Ground-state phase diagram of the Ising model on the hcp lattice

The infinite hcp lattice consists of the integer points (x, y, z) with x − y ≡ 0 mod 3 for even z and x − y ≡ 1 mod 3 for odd z, with metric R² = x² + xy + y² + 2z². Each site has a spin σ = ±1, and H = Σ J σᵢσⱼ, counting each pair once, with couplings labelled by symmetry class.

class | R² | example | pairs per site
1 | 3 | (0,0,0) to (1,1,0), Δz = 0 | 3
1′ | 3 | (0,0,0) to (1,0,1), Δz = ±1 | 3
4′ | 9 | (0,0,0) to (3,0,0), Δz = 0 | 3
6 | 12 | (0,0,0) to (2,2,0) | 3

Bound the ground-state energy per site, E₀, for all real J₁, J₁′, J₄′ and J₆.

With spatial averages C = ⟨σᵢσⱼ⟩, the energy per site is E = 3J₁C₁ + 3J₁′C₁′ + 3J₄′C₄′ + 3J₆C₆. An inequality that holds in every state of a small cluster can be averaged over all the cluster's symmetry images. That makes it a linear constraint on these moments in any configuration, periodic or not. Below, a, b, c, … are the values on a cluster's sites, in order, and brackets give the classes of their pairs.

On the straight row a (0,0,0), b (1,1,0), c (2,2,0) [ab, bc in class 1; ac in 6], ⟨(a−b+c)²⟩ = 3 − 4C₁ + 2C₆ ≥ 1, as the sum is odd, so L₁ = 1 − 2C₁ + C₆ ≥ 0.
On the equilateral triangle a (4,−2,0), b (0,0,0), c (2,2,0) [all pairs in class 6], (a+b+c)² ≥ 1 gives L₂ = 1 + 3C₆ ≥ 0.
On (0,0,0), (3,0,0), (0,3,0) [all pairs in class 4′], (a+b+c)² ≥ 1 gives L₃ = 1 + 3C₄′ ≥ 0.
On (0,0,0), (1,1,0), (1,0,1) [ab in 1; ac, bc in 1′], (a+b−c)² ≥ 1 gives L₄ = 1 + C₁ − 2C₁′ ≥ 0.
On (0,0,0), (2,2,0), (0,3,0) [bc in 1; ac in 4′; ab in 6], (b+c−a)² ≥ 1 gives L₅ = 1 + C₁ − C₄′ − C₆ ≥ 0.
On the sites of L₄, (a+b+c)² ≥ 1 gives L₆ = 1 + C₁ + 2C₁′ ≥ 0.
On (0,0,0), (1,1,0), (−1,2,0) [all pairs in class 1], (a+b+c)² ≥ 1 gives L₇ = 1 + 3C₁ ≥ 0.
On a (2,−1,0), b (0,0,0), c (3,0,0), d (2,2,0), e (0,3,0) [ab, ac, cd, de in 1; ad, bc, be, ce in 4′; ae, bd in 6], ⟨(b+c+e−a−d)²⟩ = 5 − 8C₁ + 8C₄′ − 4C₆ ≥ 1, so L₈ = 1 − 2C₁ + 2C₄′ − C₆ ≥ 0.
On a (0,0,0), b (1,1,0), c (0,−1,1), d (1,0,1), e (2,1,1) [ab, cd, de in 1; ac, ad, bd, be in 1′; ae, bc in a further class 4, with R² = 9; ce in 6], ⟨(c+d+e−a−b)²⟩ = 5 + 6C₁ − 8C₁′ + 2C₆ − 4C₄ ≥ 1, so 2 + 3C₁ − 4C₁′ + C₆ − 2C₄ ≥ 0. On a (0,0,0), b (−2,1,0), c (1,1,0), d (0,3,0), e (1,0,1) [ab, ac, cd in 1; ae, ce in 1′; be, de in 4; ad, bc in 4′; bd in 6], ⟨(b+d+e−a−c)²⟩ = 5 − 2C₁ − 4C₁′ − 4C₄′ + 2C₆ + 4C₄ ≥ 1, so 2 − C₁ − 2C₁′ − 2C₄′ + C₆ + 2C₄ ≥ 0. Adding these two cancels C₄ and leaves 4 + 2C₁ − 6C₁′ − 2C₄′ + 2C₆ ≥ 0, or L₉ = 2 + C₁ − 3C₁′ − C₄′ + C₆ ≥ 0.
On a (0,0,0), b (1,1,0), c (0,−1,1), d (1,0,1), e (2,1,1) [ab, cd, de in 1; ac, ad, bd, be in 1′; ae, bc in 4; ce in 6], ⟨(a+b+c+d+e)²⟩ = 5 + 6C₁ + 8C₁′ + 2C₆ + 4C₄ ≥ 1, so 2 + 3C₁ + 4C₁′ + C₆ + 2C₄ ≥ 0. On a (0,0,0), b (−2,1,0), c (1,1,0), d (0,3,0), e (1,0,1) [ab, ac, cd in 1; ae, ce in 1′; be, de in 4; ad, bc in 4′; bd in 6], ⟨(a−b+c−d+e)²⟩ = 5 − 2C₁ + 4C₁′ − 4C₄′ + 2C₆ − 4C₄ ≥ 1, so 2 − C₁ + 2C₁′ − 2C₄′ + C₆ − 2C₄ ≥ 0. Adding these two cancels C₄ and leaves 4 + 2C₁ + 6C₁′ − 2C₄′ + 2C₆ ≥ 0, or L₁₀ = 2 + C₁ + 3C₁′ − C₄′ + C₆ ≥ 0.
On a (1,−2,0), b (0,0,0), c (3,0,0), d (1,1,0), e (−1,2,0) [ab, bd, be, cd, de in 1; ad, bc in 4′; ac, ae, ce in 6], ⟨(a−b+c−d+e)²⟩ = 5 − 6C₁ − 4C₄′ + 6C₆ ≥ 1, so L₁₁ = 2 − 3C₁ − 2C₄′ + 3C₆ ≥ 0.
On a (0,0,0), b (1,1,0), c (1,0,1), d (2,1,1), e (0,2,1) [ab, cd, ce, de in 1; ac, bc, bd, be in 1′; ae in a further class 2, with R² = 6; ad in 4], ⟨(c+d+e−a−b)²⟩ = 5 + 8C₁ − 8C₁′ − 2C₂ − 2C₄ ≥ 1, so 2 + 4C₁ − 4C₁′ − C₂ − C₄ ≥ 0. On a (0,0,0), b (−2,1,0), c (1,1,0), d (0,3,0), e (0,2,1) [ab, ac, cd in 1; ce, de in 1′; ae in 2; be in 4; ad, bc in 4′; bd in 6], ⟨(a+b−c−d+e)²⟩ = 5 + 2C₁ − 4C₁′ − 4C₄′ − 2C₆ + 2C₂ + 2C₄ ≥ 1, so 2 + C₁ − 2C₁′ − 2C₄′ − C₆ + C₂ + C₄ ≥ 0. Adding these two cancels C₂ and C₄ and leaves L₁₂ = 4 + 5C₁ − 6C₁′ − 2C₄′ − C₆ ≥ 0.
On a (0,0,0), b (1,1,0), c (1,0,1), d (2,1,1), e (0,2,1) [ab, cd, ce, de in 1; ac, bc, bd, be in 1′; ae in 2; ad in 4], ⟨(a+b+c+d+e)²⟩ = 5 + 8C₁ + 8C₁′ + 2C₂ + 2C₄ ≥ 1, so 2 + 4C₁ + 4C₁′ + C₂ + C₄ ≥ 0. On a (0,0,0), b (−2,1,0), c (1,1,0), d (0,3,0), e (0,2,1) [ab, ac, cd in 1; ce, de in 1′; ae in 2; be in 4; ad, bc in 4′; bd in 6], ⟨(c+d+e−a−b)²⟩ = 5 + 2C₁ + 4C₁′ − 4C₄′ − 2C₆ − 2C₂ − 2C₄ ≥ 1, so 2 + C₁ + 2C₁′ − 2C₄′ − C₆ − C₂ − C₄ ≥ 0. Adding these two cancels C₂ and C₄ and leaves L₁₃ = 4 + 5C₁ + 6C₁′ − 2C₄′ − C₆ ≥ 0.
On the centred hexagon a (2,−1,0), b (0,0,0), c (3,0,0), d (1,1,0), e (−1,2,0), f (2,2,0), g (0,3,0) [ab, ac, ad, bd, be, cd, cf, de, df, dg, eg, fg in 1; ae, af, bc, bg, cg, ef in 4′; ag, bf, ce in 6], ⟨(a+b+c+d+e+f+g)²⟩ = 7 + 24C₁ + 12C₄′ + 6C₆ ≥ 1, so L₁₄ = 1 + 4C₁ + 2C₄′ + C₆ ≥ 0.

These enclose a polytope with 14 vertices. As E is linear, its least value at a vertex bounds E₀ from below.

vertex | k with Lₖ = 0 | C₁ | C₁′ | C₄′ | C₆ | E
I | 1, 4, 5, 8, 9, 11, 12 | 1 | 1 | 1 | 1 | 3J₁ + 3J₁′ + 3J₄′ + 3J₆
II | 1, 5, 6, 8, 10, 11, 13 | 1 | −1 | 1 | 1 | 3J₁ − 3J₁′ + 3J₄′ + 3J₆
III | 3, 4, 5, 7, 8, 12, 14 | −1/3 | 1/3 | −1/3 | 1 | J₁′ + 3J₆ − J₁ − J₄′
IV | 3, 5, 6, 7, 8, 13, 14 | −1/3 | −1/3 | −1/3 | 1 | 3J₆ − J₁ − J₁′ − J₄′
V | 2, 5, 7, 9, 11, 12 | −1/3 | 1/9 | 1 | −1/3 | (J₁′ + 9J₄′ − 3J₁ − 3J₆)/3
VI | 2, 5, 7, 10, 11, 13 | −1/3 | −1/9 | 1 | −1/3 | (9J₄′ − 3J₁ − J₁′ − 3J₆)/3
VII | 1, 2, 3, 4, 8 | 1/3 | 2/3 | −1/3 | −1/3 | J₁ + 2J₁′ − J₄′ − J₆
VIII | 1, 2, 3, 6, 8 | 1/3 | −2/3 | −1/3 | −1/3 | J₁ − 2J₁′ − J₄′ − J₆
IX | 2, 4, 7, 9, 12, 14 | −1/3 | 1/3 | 1/3 | −1/3 | J₁′ + J₄′ − J₁ − J₆
X | 2, 6, 7, 10, 13, 14 | −1/3 | −1/3 | 1/3 | −1/3 | J₄′ − J₁ − J₁′ − J₆
XI | 1, 2, 4, 9, 11 | 1/3 | 2/3 | 0 | −1/3 | J₁ + 2J₁′ − J₆
XII | 1, 2, 6, 10, 11 | 1/3 | −2/3 | 0 | −1/3 | J₁ − 2J₁′ − J₆
XIII | 2, 3, 4, 14 | 0 | 1/2 | −1/3 | −1/3 | (3J₁′ − 2J₄′ − 2J₆)/2
XIV | 2, 3, 6, 14 | 0 | −1/2 | −1/3 | −1/3 | (−3J₁′ − 2J₄′ − 2J₆)/2

Periodic structures realize these:
I: σ = +1 everywhere.
II: σ = −1 only where z ≡ 1 mod 2 (2-site cell).
III: σ = −1 only where x + y + z ≡ 0 mod 2 (4-site cell).
IV: σ = −1 only where x + y ≡ 0 mod 2 (4-site cell, B19 order).
V: σ = +1 only where y ≡ 0 mod 3 (6-site cell).
VI: σ = −1 only where 2x + 3z ≡ 0, 1, 4 mod 6 (6-site cell).
VII: σ = −1 only where x − y ≡ 0, 1, 3, 4 mod 12 (8-site cell).
VIII: σ = −1 only where x − y ≡ 0, 3, 7, 10 mod 12 (8-site cell).
IX: σ = −1 only where y ≡ 0, 1 mod 4 (8-site cell).
X: σ = −1 only where y + 2z ≡ 0, 1 mod 4 (8-site cell).
XI: σ = −1 only where x + y ≡ 0, 1, 2, 3 mod 8 (16-site cell).
XII: σ = −1 only where x + y + 4z ≡ 0, 1, 2, 3 mod 8 (16-site cell).
XIII: σ = −1 only where 4x − y ≡ 0, 1, 3, 4, 6, 7, 9, 10 mod 24 (16-site cell).
XIV: σ = −1 only where 4x − y ≡ 0, 3, 6, 9, 13, 16, 19, 22 mod 24 (16-site cell).

As all 14 are realized, the bound is always exact. A realized vertex is a ground state wherever no adjacent vertex (in brackets) is lower, for example:
XII: 2J₁ + 3J₄′ + 4J₆ ≥ J₁′ (II), 5J₁′ + 9J₄′ ≥ 6J₁ (VI), J₄′ ≤ 0 (VIII), J₁′ + J₄′ ≥ 2J₁ (X), J₁′ ≥ 0 (XI).
XIII: 8J₆ ≥ 2J₁ + J₁′ (III), 2J₁ + J₁′ ≥ 0 (VII), 4J₄′ ≥ 2J₁ + J₁′ (IX), J₁′ ≤ 0 (XIV).
XIV: J₁′ + 8J₆ ≥ 2J₁ (IV), 2J₁ ≥ J₁′ (VIII), J₁′ + 4J₄′ ≥ 2J₁ (X), J₁′ ≥ 0 (XIII).

The last table starts from the box in which each moment has its own range, and admits the Lₖ by cluster size. It counts the region's vertices and those that a structure realizes. The searches whose results were kept took 0.8 s.

inequalities | vertices | realized | relative volume
none | 16 | 2 | 18.8
up to 3 sites | 14 | 6 | 2.01
up to 5 sites | 14 | 12 | 1.04
up to 7 sites | 14 | 14 | 1.00